Six strictly correlated electrons in a dome-shaped cloud

In continuous three-dimensional space, six electrons have a density ρ ∝ (1 − r²/4)² for r < 2. Pairs at distance d repel with w = 1/d. V is the least mean repulsion of any plan, a joint distribution of the 6 positions with density ρ.

Bounds on V are rounded outwards (lower ones down, upper ones up), and percentages come from the printed numbers unless stated otherwise.

A first bound uses only ∫r²ρ = 6·(4/3) = 8. As Σ_{i<j} d² = 6Σ|r_i|² − |Σr_i|², the mean d² of the 15 pairs is at most (2/5)·8 = 3.2, and since w is falling and convex in d², V is at least 15 times w at that d²: V ≥ 8.38.

Upper bounds. The mean number N(r) within r is 1, 2, … at r = 0.709, 0.929, 1.11, 1.28, 1.48. Cut ρ into 2400 thin shells of equal weight, deal them into 400 equally likely configurations, optimize each one's angles and rotate it at random. Placing electrons at N(r) = t, 1 + t, 2 + t, … for 0 < t < 1 gives V ≤ 9.2273, the zigzag t, 2 − t, 2 + t, 4 − t, 4 + t, … gives 9.1835, and annealing the deal gives 9.1788 (5 s).

Lower bounds. Suppose w ≥ g = u(r) + u(r′) + Σ_{l≤L} K_l(r, r′) P_l(cos θ) at all radii and mutual angles θ, where each kernel K_l is positive semidefinite. Summed over all pairs and self-pairs, its term is a sum of squared multipole moments, which average at least those of ρ (zero for l > 0). So V ≥ 5∫ρu + ½∬ρρK₀ − ½Σ∫ρK_l(r, r). A semidefinite program finds g in 18 radial splines, and interval arithmetic checks it everywhere, lowering it slightly where needed. Gaps to the best plan are relative to its repulsion:
L | unknowns | V ≥ | gap | time | g at r = r′ = 1.1
0 | 171 | 7.2065 | 21% | 5 s | 0.455
1 | 342 | 9.0133 | 1.8% | 5 s | 0.635 + 0.242 cos θ
2 | 513 | 9.1662 | 0.14% | 6 s | 0.685 + 0.315 cos θ + 0.084 P₂
3 | 684 | 9.1663 | 0.14% | 6 s | 0.685 + 0.315 cos θ + 0.085 P₂
4 | 855 | 9.1664 | 0.14% | 8 s | 0.685 + 0.316 cos θ + 0.085 P₂
Terms of g under 0.0005 in size are left out.

So 9.1664 ≤ V ≤ 9.1788. What follows is uncertified. In the best plan, multipole fluctuations account for 5% of the unrounded gap (l = 0), 25% (l = 1), 23% (l = 2) and 4% (l = 3). The rest is any other l, w − g on the plan's pairs, and discretization.

The bound's derivative approximates the Kantorovich potential v = δV/δρ; a trap −v would balance the repulsion. The last three columns are averages over the best plan, for an electron at r and for the count within r:
r | N(r) | ρ | v − v(1.7) | r² × outward force | distance to nearest neighbour | count's variance
0.4 | 0.20 | 0.72 | 1.83 | 0.19 | 1.2 | 0.16
0.59 | 0.61 | 0.65 | 1.59 | 0.49 | 1.3 | 0.24
0.74 | 1.12 | 0.58 | 1.37 | 0.82 | 1.3 | 0.28
0.86 | 1.65 | 0.52 | 1.19 | 1.15 | 1.2 | 0.40
0.97 | 2.22 | 0.46 | 1.01 | 1.53 | 1.3 | 0.38
1.1 | 2.95 | 0.38 | 0.810 | 1.89 | 1.3 | 0.61
1.2 | 3.54 | 0.32 | 0.658 | 2.16 | 1.4 | 0.75
1.3 | 4.11 | 0.26 | 0.512 | 2.41 | 1.3 | 0.33
1.4 | 4.64 | 0.20 | 0.373 | 2.65 | 1.4 | 0.56
1.6 | 5.48 | 0.10 | 0.117 | 3.06 | 1.6 | 0.27
1.7 | 5.75 | 0.060 | 0 | 3.25 | 1.6 | 0.19

How closely the rounded series for g follow w at r = r′ = 1.1:
θ | w | L = 1 | L = 2 | L = 4
15° | 3.482 | 0.869 | 1.065 | 1.067
30° | 1.756 | 0.845 | 1.010 | 1.012
45° | 1.188 | 0.806 | 0.929 | 0.930
60° | 0.909 | 0.756 | 0.832 | 0.832
75° | 0.747 | 0.698 | 0.733 | 0.733
90° | 0.643 | 0.635 | 0.643 | 0.643
105° | 0.573 | 0.572 | 0.570 | 0.569
120° | 0.525 | 0.514 | 0.517 | 0.516
150° | 0.471 | 0.425 | 0.465 | 0.464
180° | 0.455 | 0.393 | 0.454 | 0.454

Each program's dual is a relaxed pair distribution. In any plan 6 + 2⟨Σ_{i<j} P_l(cos θ)⟩ is a mean square, but these distributions need to keep it nonnegative only for l ≤ L:
l | L = 1 | L = 2 | L = 4 | plan
1 | 0.1 | 0.1 | 0.1 | 0.1
2 | −7 | 0.2 | 0.2 | 0.1
3 | 14 | 0.8 | 1.2 | 1.1
4 | 12 | 19 | 19 | 18
5 | −1.5 | −0.3 | −0.3 | 1.9
6 | 4 | 6 | 6 | 4

Some of the plan's configurations, as radii and angles from the outermost, with their repulsion before rounding:
1.4 at 0°, 1.4 at 90°, 1.3 at 89°, 1.3 at 168°, 0.90 at 95°, 0.32 at 80°: repulsion 9.17
1.6 at 0°, 1.4 at 94°, 1.2 at 89°, 1.1 at 173°, 0.84 at 89°, 0.46 at 73°: repulsion 9.16
1.6 at 0°, 1.5 at 97°, 1.1 at 88°, 1.0 at 174°, 0.78 at 85°, 0.55 at 75°: repulsion 9.15
1.8 at 0°, 1.3 at 94°, 1.2 at 92°, 0.98 at 178°, 0.74 at 79°, 0.62 at 73°: repulsion 9.15
1.6 at 0°, 1.6 at 99°, 1.1 at 87°, 1.0 at 175°, 0.68 at 80°, 0.67 at 79°: repulsion 9.14